Weighted clusters for the spin-1 bilinear-biquadratic model on the pendant-spin face-centred cubic lattice, J = (1, 1), b = −2

Spins 1 sit on the infinite face-centred cubic lattice with one extra site hanging from every site. Its 3D cell has two sites (A, B), and A(1,0,0) is A shifted by (1,0,0) cells. Each cell's seven bonds form two symmetry classes:
class 1, J₁ = 1: A–A(1,0,0), A–A(0,1,0), A–A(0,0,1), A–A(1,−1,0), A–A(1,0,1), A–A(0,1,1) (making a connected net)
class 2, J₂ = 1: A–B (to the pendant sites, making dimers)
H = Σ J [Sᵢ·Sⱼ + b (Sᵢ·Sⱼ)²] counts each bond once, with b = −2 and ħ = 1. Bound the ground-state energy per site, e.

Bounds are rounded outwards (lower ones down, upper ones up). Unless stated otherwise, gaps and percentages come from the printed numbers.

Let c₁, c₂ be the means of ⟨S·S⟩ over each class and q₁, q₂ those of ⟨(S·S)²⟩ over each class. Then e = 3c₁ + 0.5 c₂ − 6q₁ − q₂. One bond has S·S = −2, −1, 1 at total spin 0, 1, 2, with levels −10, −3, −1. Term by term, e ≥ −(7/2) × 10 = −35.0000.

Any state bounds e from above. These repeat a unit along the given cell vectors, perhaps with commuting or disjoint gates on top, so that interval arithmetic can evaluate them on the infinite lattice.
optimized unit | repeated by | e ≤
two unentangled spins | (1,0,0) (0,1,0) (0,0,1) | −14 + 10⁻⁶
one 10-site cluster | (1,0,2) (1,−1,−1) (0,2,1) | −14.7048
one 10-site cluster joined by two 3-site gates | (1,0,2) (1,−1,−1) (0,2,1) | −14.8522

For Anderson's cluster bound, spread one cell's total couplings, 6 for c₁, 1 for c₂, −12 for q₁ and −2 for q₂, over the matching terms in a cluster, to make an operator W. Averaged over its symmetry copies, ⟨W⟩ = 2e in the ground state, so e ≥ λ/2 for its lowest eigenvalue λ. The weights can be tuned, and other terms added with weights that cancel over equivalent places, since neither changes that average. These are six of 29 clusters tried with tuned weights, each the best trade-off of bound and simplicity in its size range, except V, picked as a weaker contrast:
I, a class-2 bond with two of its twelve neighbours: A, B, A(0,1,1), A(0,−1,−1)
II, a class-1 tetrahedron with one of its 28 neighbours: A, A(1,0,0), A(0,1,0), A(0,0,−1), B(1,0,0)
III, a class-1 bond with five of its 20 neighbours: A, A(1,0,0), B, A(0,1,0), A(0,0,−1), A(1,−1,0), A(1,0,1)
IV, a class-2 bond with six of its twelve neighbours: A, B, A(0,1,1), A(0,−1,−1), A(0,−1,0), A(0,0,1), A(−1,1,0), A(−1,0,−1)
V, a class-1 tetrahedron with four of its 28 neighbours: A, A(1,0,0), A(0,1,0), A(0,0,−1), B, B(1,0,0), B(0,1,0), B(0,0,−1)
VI, a class-2 bond with eight of its twelve neighbours: A, B, A(−1,0,0), A(0,1,1), A(0,−1,−1), A(0,−1,0), A(0,0,1), A(−1,1,0), A(−1,0,−1), A(1,0,0)

The table has certified lower bounds on e, with the number of free weights in brackets. The gap is from a row's best bound to the best trial state's energy, relative to 5.5189, that state's depth below the infinite-temperature energy −28/3.
cluster | sites | bonds by class | equal weights | tuned weights | added pair terms | added four-site terms | gap | seconds
I | 4 | 2+1 | −23.8467 | none free | none free | none free | 163% | <0.1
II | 5 | 6+1 | −19.9529 | −19.5820 (2) | none free | none free | 86% | 0.1
III | 7 | 11+1 | −18.9422 | −17.5188 (6) | −17.4810 (8) | −17.4788 (16) | 48% | 0.8
IV | 8 | 12+1 | −19.9452 | −17.1517 (6) | −17.0792 (10) | −17.0774 (20) | 40% | 2
V | 8 | 6+4 | −19.5298 | none free | none free | none free | 85% | 0.1
VI | 10 | 18+1 | −18.7107 | −16.5055 (12) | −16.4130 (28) | not run | 28% | 26
On VI, tuned weights close 57% of the gap from −18.7107 and added pair terms 2.4%. The 7 sites of III beat the 8 of V by 2.051.

Number the sites of VI from 1 to 10. Each row's terms share its weight evenly.
for | terms | equal weight | mean in a ground state of that W | tuned weight
c₁ | 1–3 | 1/3 | −0.094 | 0.68
c₁ | 1–4, 1–5 | 2/3 | −0.055 | −0.22
c₁ | 1–6, 1–7, 1–8, 1–9 | 4/3 | −0.128 | 1.03
c₁ | 1–10 | 1/3 | −0.464 | −0.22
c₁ | 3–6, 3–7, 3–8, 3–9 | 4/3 | −0.557 | 1.85
c₁ | 4–7, 4–8, 5–6, 5–9 | 4/3 | −1.093 | 1.67
c₁ | 6–7, 8–9 | 2/3 | −0.427 | 1.21
c₂ | 1–2 | 1 | −1.692 | 1
q₁ | 1–3 | −2/3 | 1.689 | −1.65
q₁ | 1–4, 1–5 | −4/3 | 1.638 | −4.05
q₁ | 1–6, 1–7, 1–8, 1–9 | −8/3 | 1.694 | −7.62
q₁ | 1–10 | −2/3 | 1.774 | −1.92
q₁ | 3–6, 3–7, 3–8, 3–9 | −8/3 | 2.325 | 1.05
q₁ | 4–7, 4–8, 5–6, 5–9 | −8/3 | 2.848 | 1.39
q₁ | 6–7, 8–9 | −4/3 | 2.167 | 0.8
q₂ | 1–2 | −2 | 3.578 | −2
Equal weights let q₁ be 1.638 on 1–4 but 2.848 on the equivalent 4–7. Tuning gives these two terms the weights −2.0 and 0.35, and both means become 2.122 in a mixture of the tuned W's lowest states. For total Sᶻ = 3, 4, 5, 6, 7, W's lowest levels are −33.0133, −33.0133, −33.0133, −32.9436, −32.8859, and no other sector goes below the least of them. With these rounded weights, interval Cholesky factorization proves W ≥ −33.0134, so e ≥ −16.5067. The table's −16.5055 comes from a separate certificate, with the weights tuned to seven decimals.

That optimum still tells apart operators that the lattice makes equivalent. Added terms equalize the sets (a), (b) and (c) in turn, each the best of up to four tried, using seven of the 16 further free weights.
set | added terms | mean just before its turn | weight
(a) | (S·S)² on 3–4, 3–5 | 1.758 | −0.3
(a) | (S·S)² on 4–10, 5–10 | 2.011 | 0.6
(a) | (S·S)² on 6–9, 7–8 | 1.650 | −0.3
(b) | (S·S)² on 4–6, 4–9, 5–7, 5–8 | 1.869 | −0.3
(b) | (S·S)² on 6–8, 7–9 | 1.853 | −0.3
(b) | (S·S)² on 6–10, 7–10, 8–10, 9–10 | 2.039 | 0.6
(c) | (S·S)² on 2–3 | 1.805 | −0.3
(c) | (S·S)² on 2–4, 2–5 | 1.937 | 0.2
(c) | (S·S)² on 2–6, 2–7, 2–8, 2–9 | 1.865 | −0.4
(c) | (S·S)² on 2–10 | 2.064 | 0.5
The 16 earlier weights are now 1.9, −0.8, 3.2, −2.8, 1.7, 1.8, 1, 1, −0.4, −4.5, −5.2, −4.3, 0.5, 1.4, 0.5, −2. With this rounding, W ≥ −32.8909, so e ≥ −16.4455, a gain of 0.0612. With unrounded weights, the three steps bring 31%, 26% and 43% of the gain. The table's −16.4130 comes from a separate certificate, with all 28 free weights tuned to seven decimals.

The best lower bound is the table's entry for VI with added pair terms, whose certificate isn't printed. So −16.4130 ≤ e ≤ −14.8522, which is 0.8522 to 2.4130 below the unentangled state's −14.
uncertified mean | optimum of cluster VI | best trial state | difference × coefficient in e
c₁ | −0.2435 | −0.0874 | 0.4683
c₂ | −0.5861 | −0.5591 | 0.0135
q₁ | 2.1506 | 1.9656 | 1.1100
q₂ | 2.4858 | 2.5171 | −0.0313
The last column adds up to 1.5605, which differs from cluster VI's gap of 1.5608 as its optimum's means are only approximate.

Retuning cluster IV, without added terms, at other values of b gives these bounds, beside its uncertified means:
b | e ≥ | c₁ | c₂ | q₁ | q₂
−3.5 | −29.0018 | −0.30 | −0.31 | 2.28 | 2.29
−3 | −25.0221 | −0.34 | −0.42 | 2.26 | 2.30
−2.5 | −21.0717 | −0.38 | −0.53 | 2.24 | 2.31
−1.5 | −13.2755 | −0.45 | −0.78 | 2.17 | 2.38
−1 | −9.4782 | −0.50 | −1.02 | 2.08 | 2.48
0 | −2.5667 | −0.63 | −1.33 | 1.61 | 2.41
Used as a trial state at another b, the original ground state has energy e + (3q₁ + 0.5 q₂)(b + 2), which can't be below that row's bound. Since e ≤ −14.8522, b = 0 gives 3q₁ + 0.5 q₂ ≥ (−2.5667 + 14.8522)/2 ≥ 6.142 and b = −3.5 gives 3q₁ + 0.5 q₂ ≤ (−29.0018 + 14.8522)/(−1.5) ≤ 9.434.